Pairing of 10 active electrons in shells of a spherical metal cluster: quasi-spin bounds

Above twelve frozen levels, the model keeps three levels (3p, 1j, 2g) at ε = 0, 1.7, 1.8 (in model units), with room for Ω = 3, 15, 9 time-reversed pairs. All 10 electrons are paired (seniority 0). With p_j pairs in level j, and S₊ = Σ S_j₊ creating a pair in any state,
H = 3.4 p₂ + 3.6 p₃ − G S₊S₋, G = 0.2.
Bound the lowest energy E in this sector.

Bounds are rounded outwards (lower ones down, upper ones up), and the terms that go into them to the safe side. Gaps come from the printed numbers, unless stated otherwise.

The levels are quasi-spins 3/2, 15/2, 9/2, with S_j₊S_j₋ = p_j(Ω_j − p_j + 1). The Fermi sea p = (3, 2, 0) gives E ≤ 6.8 − 0.2·(3·1 + 2·14) = 0.6. The total quasi-spin is ≤ 27/2, so its Casimir gives S₊S₋ ≤ 5·23 = 115 and E ≥ 6.8 − 0.2·115 = −16.2. The state φ that attains 115 fills each level to 5/27, and has energy (5/27)·83.4 − 23 ≤ −7.55.

Schur complement. The state φ draws 5 of 27 places without replacement, so its energy variance is (5·22/26)·[290.04/27 − (83.4/27)²] ≤ 5.082. Orthogonal to φ the quasi-spin is ≤ 25/2, so S₊S₋ ≤ 4·22 and H ≥ 6.8 − 0.2·88 = −10.8. With φ's energy rounded down, the lower root of (−7.556 − E)(−10.8 − E) = 5.082 gives E ≥ −11.96.

Cauchy–Schwarz. With weights w = 0.19, 0.51, 0.3 of sum 1, S₊S₋ ≤ Σ S_j₊S_j₋/w_j, so H ≥ Σ f_j(p_j) with convex f_j:
f₁ = −(0.2/0.19) p(4 − p), increments −3.16, −1.05, 1.05
f₂ = 3.4 p − (0.2/0.51) p(16 − p), increments −2.48, −1.70, −0.91, −0.13, …, 8.50
f₃ = 3.6 p − (0.2/0.3) p(10 − p), increments −2.40, −1.07, 0.27, 1.60, …, 8.27
The 5 smallest increments end at −1.07 (next: −1.05) and give p = (1, 2, 2), so E ≥ −3.158 − 4.181 − 3.467 ≥ −10.81.

Barta. No off-diagonal element of H is positive, so E is at least the least local energy Hψ/ψ of any ψ > 0. With the amplitude Π x_j^p_j on each placement of the 5 pairs, Hψ/ψ = Σ 2ε_j p_j − G[5 + (Σ p_j/x_j)(Σ (Ω_j − p_j) x_j)]. For x = 1, 0.473, 0.458, the five lowest of the 18 fillings p and the highest are
(0, 5, 0): 17 − 0.2·(5 + 10.5709·11.852) ≥ −9.058
(0, 4, 1): 17.2 − 0.2·(5 + 10.6401·11.867) ≥ −9.054
(0, 3, 2): 17.4 − 0.2·(5 + 10.7094·11.882) ≥ −9.050
(3, 2, 0): 6.8 − 0.2·(5 + 7.2284·10.271) ≥ −9.049
(0, 2, 3): 17.6 − 0.2·(5 + 10.7786·11.897) ≥ −9.047
(2, 0, 3): 10.8 − 0.2·(5 + 8.5503·10.843) ≥ −8.743
So E ≥ −9.058.

Two-level pieces. Write H as a sum of two pieces, each with one step of the spectrum and a share of G, so that E is at least the sum of their minima. With q pairs above level k, a piece is tridiagonal in q, for two quasi-spins that Perron–Frobenius makes maximal.
k | piece | quasi-spins | q | lowest ≥
1 | 3.4 q − 0.19 S₊S₋ | 3/2, 12 | 2 to 5 | −8.044
2 | 0.2 q − 0.01 S₊S₋ | 9, 9/2 | 0 to 5 | −0.930
Piece 1 has diagonal (−2.51, −3.1, −2.93, −2) and off-diagonal −0.19·(√198, √336, √300). Shifted by 8.044, its pivots are 5.53, 3.65, 1.79, 0.0038 > 0.
Piece 2 has diagonal (−0.7, −0.49, −0.24, 0.05, 0.38, 0.75) and off-diagonal −0.01·(√630, √960, √1008, √816, √450). Shifted by 0.930, its pivots are 0.230, 0.166, 0.112, 0.0799, 0.289, 1.5 > 0.
Summing both, E ≥ −8.974.

The projected BCS state (S₁₊ + 0.48 S₂₊ + 0.46 S₃₊)⁵|0⟩/5! has a squared norm of about 184, the t⁵ coefficient of (1 + t)³ (1 + 0.2304 t)¹⁵ (1 + 0.2116 t)⁹. It has ⟨p⟩ ≈ 1.39, 2.32, 1.29 and, from unrounded values, Σ 2ε_j⟨p_j⟩ ≤ 12.53812 and ⟨S₊S₋⟩ ≥ 106.90859, so E ≤ 12.53812 − 0.2·106.90859 ≤ −8.8435. Barta's least and greatest local energies Hψ/ψ for a converged ψ > 0 (18 components, 7 ms) give −8.8451 ≤ E ≤ −8.8450, with ⟨p⟩ ≈ 1.40, 2.31, 1.30. That upper bound is a gain of 9.445 on the sea, of which this projected state misses 0.016%.

The column G = 0.2 gives the gap from each lower bound above to −8.8450, as a share of that gain. The other two use their own gains, and retuned, unrounded bounds.
method | G = 0.05 | G = 0.2 | G = 0.8 | time
Casimir | 335% | 78% | 14% | <1 ms
Schur | 262% | 33% | 0.21% | <1 ms
Cauchy–Schwarz | 107% | 21% | 12% | 30 ms
Barta | 14% | 2.3% | 0.047% | 10 ms
two-level pieces | 15% | 1.4% | 0.053% | 9 ms